How a Zeeman field on C6 polarizes the rest of phosphinine

Phosphinine, C₅H₅P, is the planar ring P–CH–CH–CH–CH–CH, numbered 1 to 6 in that order. The ring atoms lie on a circle in the yz plane, with z pointing from its centre to P1 and numbers increasing from +z towards +y, and outside bonds are radial. Its bonds, and their symmetric copies, are P1–C2 = 1.74, C2–C3 = 1.40, C3–C4 = 1.40 and C–H = 1.09 Å. Ĥ is the Coulomb Hamiltonian of 6 π electrons (44 more are frozen) in 6 orbitals: π₁² π₂² π₃² of Hartree–Fock (RHF) in cc-pVDZ, and the 3 virtual π combinations closest to the STO-3G space. Its rounded integrals define a finite-basis problem, not the continuum one. Energies are in Eh, with totals counted from E(RHF) = −532.973 Eh. The Fock levels are π₁ −0.491 (23% on C4), π₂ −0.358 (27% each on C2 and C6), π₃ −0.318 (39% on P1), π₄ 0.169 (44% on P1), π₅ 0.222 (27% each on C3 and C5) and π₆ 0.414 (26% on C4). Percentages are uncertified weights of orbitals on atoms and, below, of vectors in excitations i → a of the RHF determinant (only the largest are listed).

ψ is the lowest of 95 ¹A₁ states (in C₂v), with energy E₀. Let O_b be the π spin S_z on atom b, in Löwdin-orthogonalized projections of the valence STO-3G functions. Adding −εO_a to Ĥ, where a is C6, changes ⟨O_b⟩ by εR_b to first order. Bound R_b, first when b is C4. Bounds are rounded outwards. Widths are taken from the printed bounds; other table entries, intermediate steps and diagnostics use unrounded values.

As an exception, the self-response's ratio to the uncoupled one comes from the printed numbers. Its range is rounded outwards.

R_b = 2⟨f|K⁻¹|g⟩, where K = Ĥ − E₀, and f and g are O_aψ and O_bψ, both triplets. An untimed diagonalization, then verified, supplies ψ and the gap in K ⪰ Δ for each symmetry in which f has a part:
symmetry | states | lowest state | Δ | f consists of | ‖f‖ | ‖g‖ | ⟨f, g⟩
³A₁ | 93 | 75% π₃ → π₄ | 0.162 | 47% π₂ → π₅ and 15% π₃ → π₄ | 0.2958 | 0.3986 | 0.017
³B₂ | 96 | 45% π₂ → π₄ | 0.223 | 25% π₂ → π₄ and 24% π₁ → π₅ | 0.2695 | 0 | 0

For any x and y, with residuals r = f − Kx and s = g − Ky, J = ⟨f, y⟩ + ⟨x, s⟩ is off by ⟨r|K⁻¹|s⟩. As ‖2K⁻¹ − 1/Δ‖ ≤ 1/Δ, R_b lies in 2J + (⟨r, s⟩ ± ‖r‖‖s‖)/Δ, summed over symmetries (Barnsley–Robinson). With x = y = 0 this is (0.01702 ± 0.2958×0.3986)/0.162 ≈ [−0.63, 0.84]. Taking x = f/ω, with f's mean excitation energy ω = 0.231 and 0.280, and y likewise, gives 0.2714 + (0.01179 ± 0.1392×0.1824)/0.162 ≈ [0.18, 0.51]. Later rows make J stationary in larger spaces: the span of O_cψ over all atoms c, or excitations of the determinant. Widths are relative to the uncertified R_b = 0.364.
x and y | dimension | ms | 2J | centre shift | ± | R_b | relative width | R_a
x = y = 0 | 0 | 2 | 0 | 0.105 | 0.728 | [−0.63, 0.84] | 404% | [0.00, 1.74]
x ∝ f, y ∝ g | 2 | 2 | 0.271 | 0.073 | 0.157 | [0.18, 0.51] | 91% | [1.27, 1.59]
span of all O_cψ | 5 | 3 | 0.289 | 0.111 | 0.154 | [0.24, 0.56] | 88% | [1.31, 1.61]
singles | 9 | 2 | 0.258 | 0.267 | 0.645 | [−0.12, 1.18] | 357% | [1.00, 2.52]
up to doubles | 54 | 2 | 0.222 | 0.318 | 0.593 | [−0.06, 1.14] | 330% | [1.11, 2.49]
up to triples | 135 | 3 | 0.361 | 0.018 | 0.053 | [0.32, 0.44] | 33% | [1.39, 1.53]
up to quadruples | 180 | 3 | 0.3595 | 0.0248 | 0.0319 | [0.352, 0.417] | 18% | [1.403, 1.476]

Pooling the symmetries, with one gap and total norms, would make the doubles' interval 1.2 times as wide. The 5 vectors made from the correlated ψ give an interval 3.8 times narrower than the 54 excitations of the determinant.

For all atoms, beside the uncertified sum over uncoupled RHF orbitals:
b | bonds from C6 | ⟨f, g⟩ | uncoupled | x ∝ f, y ∝ g | span of all O_cψ | up to quadruples | first of all the trial spaces to fix the sign
C6 | 0 | 0.1601 | 0.402 | [1.27, 1.59] | [1.31, 1.61] | [1.403, 1.476] | x ∝ f, y ∝ g
P1 | 1 | −0.0803 | −0.183 | [−1.07, −0.74] | [−1.11, −0.78] | [−0.964, −0.884] | x ∝ f, y ∝ g
C5 | 1 | −0.0855 | −0.159 | [−0.90, −0.60] | [−0.92, −0.62] | [−0.787, −0.722] | x ∝ f, y ∝ g
C2 | 2 | 0.0149 | −0.0002 | [0.17, 0.48] | [0.20, 0.50] | [0.290, 0.363] | x ∝ f, y ∝ g
C4 | 2 | 0.0170 | 0.009 | [0.18, 0.51] | [0.24, 0.56] | [0.352, 0.417] | x ∝ f, y ∝ g
C3 | 3 | −0.0262 | −0.069 | [−0.61, −0.30] | [−0.64, −0.34] | [−0.504, −0.439] | x ∝ f, y ∝ g

The signs provably alternate with the number of bonds. By the best bounds on R_a, the self-response is 3.49 to 3.68 times the uncoupled one.